Rabi model with a Kerr term: which of two sectors lies lower

A doublet (σz = ±1, σ₊ = σ₋† = |↑⟩⟨↓|) couples to an untruncated oscillator a. In units of a's quantum,
H = a†a + σz + 0.5a†²a² + 1.5(a + a†)(σ₊ + σ₋).
E₁ is the lowest energy among the states that H connects to |0,↓⟩ (no quanta), and E₂ the same for |0,↑⟩. Enclose E₂ − E₁.

Bounds are rounded outwards (lower ones down, upper ones up), and pivots are rounded down. Gaps come from the printed numbers.

First sector. aσ₊ annihilates |0,↓⟩, and a†σ₊ and a†σ₋ alternately generate |0,↓⟩, |1,↑⟩, |2,↓⟩, |3,↑⟩, |4,↓⟩, …. In this chain d(n) = ⟨n|H|n⟩ and β(n) = ⟨n−1|H|n⟩², counting sites from 0.
|2j,↓⟩: d(2j) = 2j − 1 + 0.5(2j)(2j−1) = 2j² + j − 1, β(2j) = 2.25(2j).
|2j+1,↑⟩: d(2j+1) = (2j+1) + 1 + 0.5(2j+1)(2j) = 2j² + 3j + 2, β(2j+1) = 2.25(2j+1).
Thus d = −1, 2, 2, 7, 9, 16, 20, 29, … and β = 0, 2.25, 4.5, 6.75, 9, 11.25, 13.5, 15.75, ….

Second sector. aσ₋ annihilates |0,↑⟩, and a†σ₋ and a†σ₊ alternately generate |0,↑⟩, |1,↓⟩, |2,↑⟩, |3,↓⟩, |4,↑⟩, ….
|2j,↑⟩: d(2j) = 2j + 1 + 0.5(2j)(2j−1) = 2j² + j + 1, β(2j) = 2.25(2j).
|2j+1,↓⟩: d(2j+1) = (2j+1) − 1 + 0.5(2j+1)(2j) = 2j² + 3j, β(2j+1) = 2.25(2j+1).
Thus d = 1, 0, 4, 5, 11, 14, 22, 27, … and β = 0, 2.25, 4.5, 6.75, 9, 11.25, 13.5, 15.75, ….

In the first sector, ψ = (50, −31, 21, −7, 2) has Σψ² = 3955 and Σdψ² = −2500 + 1922 + 882 + 343 + 36 = 683, and the links subtract 2(1550√2.25 + 651√4.5 + 147√6.75 + 14√9) ≥ 8259.7, so ⟨H⟩ ≤ (683 − 8259.7)/3955 ≤ −1.915. For any weight q > 0, a link can lower the energy by at most qψ(n)² + (β/q)ψ(n−1)², by a completed square. So H ≥ diag R, with R(n) = d(n) − q(n) − β(n+1)/q(n+1) and q(0) = 0. In the second sector, q(2j) = 1.5(2j) and q(2j+1) = 1.5(2j+1) give
R(2j) = 2j² + j + 1 − 1.5(2j) − 1.5 = 2j² − 2j − 0.5,
R(2j+1) = 2j² + 3j − 1.5(2j+1) − 1.5 = 2j² − 3.
Beyond site 4, R(n) ≥ R(5) = 5 ≥ x = −1.779, so there the pivots of H − x, eliminated inwards by p(n) = d(n) − x − β(n+1)/p(n+1), are at least q(n). From q(5) = 7.5, rounding down:
p(4): 12.779 − 11.25/7.5 → 11.279
p(3): 6.779 − 9/11.279 → 5.981
p(2): 5.779 − 6.75/5.981 → 4.65
p(1): 1.779 − 4.5/4.65 → 0.811
p(0): 2.779 − 2.25/0.811 → 0.004
All are positive, so E₂ ≥ −1.779 > −1.915 ≥ E₁.

Conversely, for E₂, ψ = (11, −20, 9, −4, 1) has Σψ² = 619 and Σdψ² = 121 + 324 + 80 + 11 = 536, and the links subtract 2(220√2.25 + 180√4.5 + 36√6.75 + 4√9) ≥ 1634.73, so ⟨H⟩ ≤ (536 − 1634.73)/619 ≤ −1.775. For E₁, q(2j) = 2.5(2j) and q(2j+1) = 2.5(2j+1) give
R(2j) = 2j² + j − 1 − 2.5(2j) − 0.9 = 2j² − 4j − 1.9,
R(2j+1) = 2j² + 3j + 2 − 2.5(2j+1) − 0.9 = 2j² − 2j − 1.4.
Beyond site 4, R(n) ≥ R(5) = 2.6 ≥ x = −1.918, and from q(5) = 12.5:
p(4): 10.918 − 11.25/12.5 → 10.018
p(3): 8.918 − 9/10.018 → 8.019
p(2): 3.918 − 6.75/8.019 → 3.076
p(1): 3.918 − 4.5/3.076 → 2.455
p(0): 0.918 − 2.25/2.455 → 0.001
Hence 0.136 ≤ E₂ − E₁ ≤ −1.775 + 1.918 = 0.143.

With more digits, and the two gaps' sum relative to the splitting of about 0.140:
last site kept | E₁ | E₂ | both gaps/splitting | decided | time
1 | [−3.90, −1.62] | [−2.21, −1.08] | 24 | no | 7 ms
2 | [−1.924, −1.842] | [−1.84, −1.64] | 2.0 | yes | 7 ms
3 | [−1.9171, −1.9076] | [−1.799, −1.760] | 0.35 | yes | 6 ms
4 | [−1.91700, −1.91612] | [−1.7779, −1.7755] | 0.023 | yes | 7 ms
6 | [−1.9167359, −1.9167348] | [−1.7766240, −1.7766210] | 2.9e-5 | yes | 9 ms
So 0.1401108 ≤ E₂ − E₁ ≤ 0.1401149 from the last row, against 1 without the coupling. The last row's upper states have ⟨a†a⟩ ≈ 0.503 and ⟨σz⟩ ≈ −0.501, against ⟨a†a⟩ ≈ 1.00 and ⟨σz⟩ ≈ −0.349 (uncertified).

With the couplings scaled by λ:
λ | E₂ − E₁
0.25 | [0.860, 0.861]
0.5 | [0.588, 0.589]
0.75 | [0.327, 0.328]
1 | [0.140, 0.141]
1.25 | [0.0366, 0.0367]
1.5 | [−0.00684, −0.00683]
2 | [−0.0189, −0.0188]
Both levels are continuous in λ, so they cross between λ = 1.25 and 1.5.